Temple's bound by hand for the lowest S level of (K⁻, μ⁻, ⁹Be)

Particle 1 is a kaon of mass 4.672, 2 is a muon of mass 1, and 3 is a ⁹Be nucleus of mass 79.43, idealized as nonrelativistic point charges in continuous space. With ħ, e and the muon's mass set to 1,
H = p₁²/9.344 + p₂²/2 + p₃²/158.86 − 4/r₁ − 4/r₂ + 1/r₁₂,
where r₁ and r₂ are measured from particle 3 and p₃ = −p₁ − p₂.
The S sector has L = 0 and even parity. Its continuum starts at E∞ = −35.29970369…, the 1s energy of (K⁻, ⁹Be), whose reduced mass is about 4.412. Enclose its lowest level E₁ with a single exponential, relative to the binding energy B = E∞ − E₁.

Bounds are rounded outwards (lower ones down, upper ones up). Gaps and the final percentages come from the printed numbers.

Removing the recoil. Particle 3's kinetic energy and a share of particle 1's attraction form a hydrogenic problem, so p₃²/158.86 − 0.222/r₁ ≥ −79.43 × 0.222²/2. That leaves an atom with a fixed centre:
H ≥ H′ = p₁²/9.344 + p₂²/2 − 3.778/r₁ − 4/r₂ + 1/r₁₂ − 1.95731…

The next level. Removing the positive term 1/r₁₂ lowers the first levels to −43.2997… (1s1s), −37.2997… (1s2s) and −36.1885… (1s3s). On 1s1s and 1s2s, r₁₂ has the matrix D ≈ [0.38722, −0.13720; −0.13720, 1.5031], and by Cauchy–Schwarz 1/r₁₂ is at least the operator that is D⁻¹ on them and 0 elsewhere (Bazley's projection). Adding D⁻¹ to their energies gives [−40.6309, 0.2436; 0.2436, −36.6122], with eigenvalues −40.646 and −36.597. 1s3s and the higher states stay put, so, rounding down, E₂ ≥ −36.6. With no level in between, (H − E₁)(H + 36.6) ≥ 0, which is Temple's E₁ ≥ ⟨H⟩ − σ²/(−36.6 − ⟨H⟩) for a state with ⟨H⟩ < −36.6 and variance σ².

An uncorrelated function. Take φ = exp(−17.6r₁ − 3.2r₂), with θᵢ the angle at particle i:
Hφ/φ ≈ −40.2850372 − 0.01129796/r₁ − 0.7597130/r₂ + 1/r₁₂ − 0.7090520 cos θ₃.
Here ⟨1/r₁⟩ = 17.6, ⟨1/r₂⟩ = 3.2, ⟨1/r₁₂⟩ = 33616/10985 and ⟨cos θ₃⟩ = 0, so ⟨H⟩ ≈ −40.2850372 − 0.1988441 − 2.4310816 + 3.0601730 = −39.8547899, which rounds up to −39.85478. Also ⟨1/r₁₂²⟩ ≈ 17.52189, ⟨1/r₁²⟩ = 619.52, ⟨1/(r₁r₁₂)⟩ = 46464/845, ⟨1/r₂²⟩ = 20.48, ⟨1/(r₂r₁₂)⟩ = 67584/4225, ⟨cos² θ₃⟩ = 1/3 and ⟨cos θ₃/r₁₂⟩ = 3872/10985. The covariances of 1/r₁, 1/r₂, 1/r₁₂ and cos θ₃ are
[309.760, 0, 1.12794, 0; 0, 10.2400, 6.20366, 0; 1.12794, 6.20366, 8.15723, 0.352481; 0, 0, 0.352481, 0.333333].
Weighted by the coefficients in Hφ/φ, the diagonal gives 0.03954 + 5.91016 + 8.15723 + 0.16758 and the cross terms −9.95134, so σ² ≈ 4.3232. Subtracting 4.3232/3.25478 gives −41.184 ≤ E₁ ≤ −39.85478.

A correlated function. Take φ = exp(−17.6r₁ − 3.6r₂ + 0.4r₁₂):
Hφ/φ ≈ −41.75928 − 0.011298/r₁ − 0.35468/r₂ + 0.51438/r₁₂ + (110/73) cos θ₁ + 1.44 cos θ₂ − 0.79768 cos θ₃.
Here ⟨1/r₁⟩ ≈ 17.522, ⟨1/r₂⟩ ≈ 3.2175, ⟨1/r₁₂⟩ ≈ 3.0423, ⟨cos θ₁⟩ ≈ 0.19558, ⟨cos θ₂⟩ = 33517/35053 and ⟨cos θ₃⟩ ≈ −0.021731, so ⟨H⟩ ≈ −41.75928 − 0.19796 − 1.14118 + 1.56490 + 0.29471 + 1.37690 + 0.01733 = −39.84458, which rounds up to −39.844. The covariances of 1/r₁, 1/r₂, 1/r₁₂, cos θ₁, cos θ₂ and cos θ₃ are
[307.9, −0.1407, 1.266, −1.103, 0.3517, 0.1225; −0.1407, 10.53, 6.190, 0.3517, −0.2226, 0.005059; 1.266, 6.190, 7.921, −0.03790, −0.1853, 0.3517; −1.103, 0.3517, −0.03790, 0.3226, −0.01053, −0.3063; 0.3517, −0.2226, −0.1853, −0.01053, 0.01581, −0.01265; 0.1225, 0.005059, 0.3517, −0.3063, −0.01265, 0.3323].
Weighted by the coefficients in Hφ/φ, the diagonal gives 0.0393 + 1.3247 + 2.0958 + 0.7325 + 0.0328 + 0.2114 and the cross terms −2.2940, so σ² ≈ 2.143. Subtracting 2.143/3.244 gives −40.505 ≤ E₁ ≤ −39.844.

For scale, a separate calculation with 111 Hylleraas terms gives −39.87602 ≤ E₁ ≤ −39.87580, whose upper end gives B ≈ 4.58. These are several choices of exp(−αr₁ − βr₂ + γr₁₂), some tuned on a coarse grid:
choice | α, β, γ | E₁ ≤ | σ² | E₁ ≥ | gap/B
hydrogenic | 17.6498…, 3.9502…, 0 | −39.490 | 11.04 | −43.32 | 0.84
tuned for ⟨H⟩ at γ = 0 | 17.6, 3, 0 | −39.860 | 4.571 | −41.263 | 0.31
tuned for Temple at γ = 0 | 17.6, 3.2, 0 | −39.85478 | 4.3232 | −41.184 | 0.29
tuned for ⟨H⟩ | 17.6, 3.2, 0.15 | −39.8652 | 3.121 | −40.822 | 0.21
tuned for Temple | 17.6, 3.6, 0.4 | −39.844 | 2.143 | −40.505 | 0.14
exact cusps | 17.6498…, 3.9502…, 0.8236… | −39.789 | 5.043 | −41.371 | 0.35

One more term, ψ = (1 + t f) exp(−17.6r₁ − 3.6r₂ + 0.4r₁₂), with t chosen for the lower bound:
f | t | E₁ ≤ | σ² | E₁ ≥ | gap/B
r₁₂² | −0.22 | −39.79456 | 1.7712 | −40.350 | 0.12
r₁r₂ cos θ₃ | 0.72 | −39.861 | 1.15 | −40.214 | 0.077
(r₁ − r₂)² | 0.082 | −39.852 | 2.007 | −40.470 | 0.13
r₂² | 0.42 | −39.82185 | 2.011 | −40.447 | 0.14
The table leaves out f = r₁₂, r₁r₂, r₁, r₂ and (r₁₂ − r₂), each of which removes under 3% of the lower bound's error. For f = r₁r₂ cos θ₃, in Lehmann's form, E₁ ≥ −36.6 + ‖(H + 36.6)ψ‖²/⟨ψ|H + 36.6|ψ⟩ ≈ −36.6 − (12.670 − 2.4593t + 1.6806t²)/(3.2446 + 0.043227t − 0.034919t²), which at t = 0.72 is at least −40.214.

Measured from −39.87580, that function's upper bound is 0.32% of B higher and its lower bound 7.4% lower, against 75% without repulsion. Bazley's small matrix itself gives E₁ ≥ −40.65, which is 17% lower.